A ladder of bounds on the lowest ¹Σg⁺, ³Σu⁺ and ¹Σu⁺ levels of Li₂⁴⁺ beside two charges −1/2 (line, R = 0.8 bohr)

Two electrons move in the continuum around fixed point charges: X(1), Li(1), Li(2) and X(2) lie on a line in that order, with spacing R, where R = 0.8. In atomic units Ĥ = h₁ + h₂ + 1/r₁₂, with h = −∇²/2 + (1/2)/r_X(1) − 3/r_Li(1) − 3/r_Li(2) + (1/2)/r_X(2). Energies omit the Coulomb energy among the centres, −2·(3/2)/0.8 + 9/0.8 − 2·(3/2)/1.6 + (1/4)/2.4 ≈ 5.729. The point group is D∞h, of whose rotations about the z axis only multiples of 45° are used to sort the states. In each of the sectors ¹Σg⁺ (totally symmetric), ³Σu⁺ (transforming like z) and ¹Σu⁺, the levels are E₀ ≤ E₁ ≤ …, with each multiplet counted once. Enclose E₀.

Bounds are rounded outwards (lower ones and ρ down, upper ones up). Percentage gaps come from the printed numbers.

The simplest bound drops the negative charges, which only repel the electrons, and unites the other centres. With the hydrogen-like g_A = −∇²/2 − 6/r_A, h ≥ (1/2)g_Li(1) + (1/2)g_Li(2), so dropping the electrons' own repulsion and filling each g's shells gives at least −36 for singlets (1s²) and −22.5 for triplets (1s 2s). The states of h below −0.64 are counted by the eigenvalues above 1 of its Birman–Schwinger kernel. Expanding that in 2024 Sturmians, with a bound on the rest, shows that eigenvalue number 31 is at most 0.945, so there are only 30: 6×σg + 4×σu + 4×πu + 2×πg + 2×δg + φu + δu. Gaussian orbitals |i⟩ approximate those, and πu + πg + σu + 2×σg more allow for correlation. Bounds on their residuals prove h ≥ Σ eᵢ|i⟩⟨i| − 0.64(1 − P), where P projects on all 37. These are the main ones used below, with their radius about the centre of |charge|, their mean inverse distance from each kind of centre (which shows where they sit) and their e:

orbital | √⟨r²⟩ | ⟨1/r_X(1)⟩ | ⟨1/r_Li(1)⟩ | e
1σg | 0.566 | 0.88 | 2.32 | −8.241
1σu | 0.739 | 0.98 | 2.21 | −5.216
2σg | 1.66 | 0.62 | 0.82 | −2.428
2σu | 2.2 | 0.58 | 0.65 | −1.672
3σg | 2.1 | 0.69 | 0.64 | −1.415
3σu | 4.3 | 0.32 | 0.35 | −0.889
4σu | 3.9 | 0.33 | 0.31 | −0.771

¹Σg⁺ has 8·9/2 (σg⊗σg) + 5·6/2 (σu⊗σu) + 5·6/2 (πu⊗πu) + 3·4/2 (πg⊗πg) + 2·3/2 (δg⊗δg) + 1·2/2 (φu⊗φu) + 1·2/2 (δu⊗δu) = 77 configurations. ³Σu⁺ has 8·5 (σg⊗σu) + 5·3 (πu⊗πg) + 2·1 (δg⊗δu) = 57 configurations. ¹Σu⁺ has 8·5 (σg⊗σu) + 5·3 (πu⊗πg) + 2·1 (δg⊗δu) = 57 configurations. Without repulsion a configuration has its bare energy, the sum of its e. A state with an electron outside P is only known to lie above −8.241 − 0.64 = −8.881, a ceiling on every bound from these orbitals. Bazley's projection restores part of the repulsion: by Cauchy–Schwarz, 1/r₁₂ is at least the operator that is (Q r₁₂ Q)⁻¹ on a set Q of configurations and 0 elsewhere, so that replacement lowers every level.

Alone in Q, a configuration is lifted by 1/⟨r₁₂⟩, which is less than its true ⟨1/r₁₂⟩, while the others stay at their bare energies. The lowest few are:

sector | configuration | bare | ⟨r₁₂⟩ | bare + 1/⟨r₁₂⟩ | ⟨1/r₁₂⟩
¹Σg⁺ | (1σg)² | −8.241 − 8.241 = −16.482 | 0.7280 | −15.11 | 1.81
¹Σg⁺ | 1σg 2σg | −8.241 − 2.428 = −10.669 | 1.627 | −10.05 | 0.825
¹Σg⁺ | (1σu)² | −5.216 − 5.216 = −10.432 | 0.9349 | −9.36 | 1.53
¹Σg⁺ | 1σg 3σg | −8.241 − 1.415 = −9.656 | 2.026 | −9.16 | 0.635
³Σu⁺ | 1σg 1σu | −8.241 − 5.216 = −13.457 | 1.024 | −12.48 | 1.12
³Σu⁺ | 1σg 2σu | −8.241 − 1.672 = −9.913 | 2.156 | −9.45 | 0.553
³Σu⁺ | 1σg 3σu | −8.241 − 0.889 = −9.130 | 4.076 | −8.88 | 0.313
³Σu⁺ | 1σg 4σu | −8.241 − 0.771 = −9.012 | 3.718 | −8.74 | 0.305
¹Σu⁺ | 1σg 1σu | −8.241 − 5.216 = −13.457 | 0.6652 | −11.95 | 2.06
¹Σu⁺ | 1σg 2σu | −8.241 − 1.672 = −9.913 | 2.149 | −9.45 | 0.613
¹Σu⁺ | 1σg 3σu | −8.241 − 0.889 = −9.130 | 4.074 | −8.88 | 0.333
¹Σu⁺ | 1σg 4σu | −8.241 − 0.771 = −9.012 | 3.718 | −8.74 | 0.306

With Q made of all configurations of the lowest orbitals (54 s in all), each sector's first two levels are bounded as follows:

orbitals | size of Q in ¹Σg⁺ | E₀ ≥ | E₁ ≥ | size of Q in ³Σu⁺ | E₀ ≥ | E₁ ≥ | size of Q in ¹Σu⁺ | E₀ ≥ | E₁ ≥
1 | 1 | −15.109 | −10.669 | 0 | −13.457 | −9.913 | 0 | −13.457 | −9.913
2 | 2 | −15.054 | −10.669 | 1 | −12.481 | −9.913 | 1 | −11.954 | −9.913
4 | 3 | −15.044 | −10.669 | 1 | −12.481 | −9.913 | 1 | −11.954 | −9.913
5 | 5 | −15.017 | −10.028 | 2 | −12.470 | −9.913 | 2 | −11.949 | −9.913
8 | 8 | −15.013 | −10.022 | 5 | −12.463 | −9.441 | 5 | −11.916 | −9.424
13 | 14 | −15.009 | −10.021 | 8 | −12.460 | −9.438 | 8 | −11.913 | −9.422
18 | 28 | −15.000 | −10.001 | 19 | −12.453 | −9.426 | 19 | −11.899 | −9.409
30 | 49 | −14.996 | −9.996 | 34 | −12.452 | −9.426 | 34 | −11.899 | −9.409
34 | 57 | −14.962 | −9.991 | 41 | −12.444 | −9.425 | 41 | −11.856 | −9.407
37 | 77 | −14.875 | −9.942 | 57 | −12.382 | −9.406 | 57 | −11.709 | −9.375

For a normalized ψ of K symmetrized correlated Gaussians, λ = ⟨Ĥ⟩ is an upper bound and r = (Ĥ − λ)ψ is the residual. If λ < ρ ≤ E₁, then (Ĥ − E₀)(Ĥ − ρ) ≥ 0, which gives Temple's E₀ ≥ λ − ‖r‖²/(ρ − λ). Even with half its kinetic energy, h is certified to stay above −13.1. So with T the electrons' kinetic energy and any s > 0, Ĥ + c ≥ (T + s)/2 for c = 26.2 + s/2. Dividing the product by Ĥ + c discounts the residual's short wavelengths, and gives the weighted bound E₀ ≥ λ − μ(ρ + c)/(ρ − λ) for a certified μ ≥ 2⟨r|(T + s)⁻¹|r⟩. Both norms are rounded up far enough to cover the rounding of λ.

¹Σg⁺ has ρ = −9.942, s = 5 and c = 28.7:

K | λ | ‖r‖² | μ | Temple's bound | weighted bound | seconds
2 | −14.565 | 42.6 | 0.427 | −23.78 | −16.298 | 0.04
4 | −14.716 | 30.1 | 0.144 | −21.03 | −15.282 | 0.07
8 | −14.764 | 20.0 | 0.0335 | −18.92 | −14.895 | 0.2
16 | −14.7748 | 8.67 | 0.00671 | −16.57 | −14.8009 | 0.4
32 | −14.77718 | 3.22 | 0.000610 | −15.444 | −14.77955 | 0.9
64 | −14.777388 | 0.962 | 4.69×10⁻⁵ | −14.977 | −14.777570 | 3.5
128 | −14.7774034 | 0.473 | 2.67×10⁻⁶ | −14.8753 | −14.7774138 | 14

In the last row ρ − λ = 4.8354034, so the weighted bound subtracts 2.67×10⁻⁶·18.758/4.8354034 ≤ 0.0000104.

³Σu⁺ has ρ = −9.406, s = 5 and c = 28.7:

K | λ | ‖r‖² | μ | Temple's bound | weighted bound | seconds
4 | −12.269 | 35.1 | 0.179 | −24.6 | −13.476 | 0.07
8 | −12.342 | 15.1 | 0.0380 | −17.49 | −12.592 | 0.2
16 | −12.3561 | 9.45 | 0.00875 | −15.56 | −12.4134 | 0.5
32 | −12.35947 | 4.56 | 0.000990 | −13.91 | −12.36594 | 1.5
64 | −12.359811 | 1.83 | 8.08×10⁻⁵ | −12.980 | −12.360339 | 4.1
128 | −12.3598362 | 0.614 | 1.22×10⁻⁵ | −12.568 | −12.3599159 | 14
256 | −12.3598397 | 0.409 | 2.21×10⁻⁶ | −12.499 | −12.3598542 | 55

In the last row ρ − λ = 2.9538397, so the weighted bound subtracts 2.21×10⁻⁶·19.294/2.9538397 ≤ 0.0000145.

¹Σu⁺ has ρ = −9.375, s = 5 and c = 28.7:

K | λ | ‖r‖² | μ | Temple's bound | weighted bound | seconds
4 | −11.450 | 32.5 | 0.196 | −27.2 | −13.276 | 0.1
8 | −11.517 | 18.1 | 0.0727 | −19.97 | −12.173 | 0.2
16 | −11.544 | 11.1 | 0.0158 | −16.67 | −11.685 | 0.5
32 | −11.5504 | 4.17 | 0.00180 | −13.47 | −11.5664 | 1.2
64 | −11.55116 | 1.54 | 0.000185 | −12.259 | −11.55281 | 3.7
128 | −11.551223 | 0.830 | 2.48×10⁻⁵ | −11.933 | −11.551444 | 14
256 | −11.5512313 | 0.376 | 3.60×10⁻⁶ | −11.725 | −11.5512633 | 50

In the last row ρ − λ = 2.1762313, so the weighted bound subtracts 3.60×10⁻⁶·19.325/2.1762313 ≤ 0.0000320.

Here are the lower bounds together. In brackets is each one's gap to the best upper bound, relative to the ionization energy (the ion's ground energy, from a separate trial function, less this level's upper bound: −8.239 + 14.777 = 6.538 for ¹Σg⁺, −8.239 + 12.359 = 4.120 for ³Σu⁺, −8.239 + 11.551 = 3.312 for ¹Σu⁺).

method | ¹Σg⁺ | ³Σu⁺ | ¹Σu⁺
united positive centres | −36 (325%) | −22.5 (246%) | −36 (738%)
bare | −16.482 (26%) | −13.457 (27%) | −13.457 (58%)
Bazley, one configuration | −15.109 (5.1%) | −12.481 (2.9%) | −11.954 (12%)
Bazley, 37 orbitals | −14.875 (1.5%) | −12.382 (0.54%) | −11.709 (4.8%)
Temple | −14.8753 (1.5%) | −12.499 (3.4%) | −11.725 (5.2%)
weighted | −14.7774138 (0.00016%) | −12.3598542 (0.00035%) | −11.5512633 (0.00097%)
E₀ ∈ | [−14.7774138, −14.7774034] | [−12.3598542, −12.3598397] | [−11.5512633, −11.5512313]

³Σu⁺ − ¹Σg⁺ is in [2.4175492, 2.4175741], and the first row whose bound on ³Σu⁺ proves that order is "bare". ¹Σu⁺ − ¹Σg⁺ is in [3.2261401, 3.2261825], and the first row whose bound on ¹Σu⁺ proves that order is "bare". The lowest triplet is ³Σu⁺, as the same methods give ³Πu ≥ −10.367, ³Σg⁺ ≥ −10.008, ³Πg ≥ −9.171 and at least −9.167 in every other sector. The last trial functions have these means, which are not bounds (Σ runs over the electrons, and equivalent centres are averaged):

state | kinetic energy | r₁₂ | 1/r₁₂ | Σ1/r_X(1) | Σ1/r_Li(1)
¹Σg⁺ | 8.838 | 0.802 | 1.602 | 1.757 | 4.496
³Σu⁺ | 11.297 | 1.06 | 1.071 | 1.860 | 4.431
¹Σu⁺ | 10.008 | 0.784 | 1.745 | 1.844 | 4.191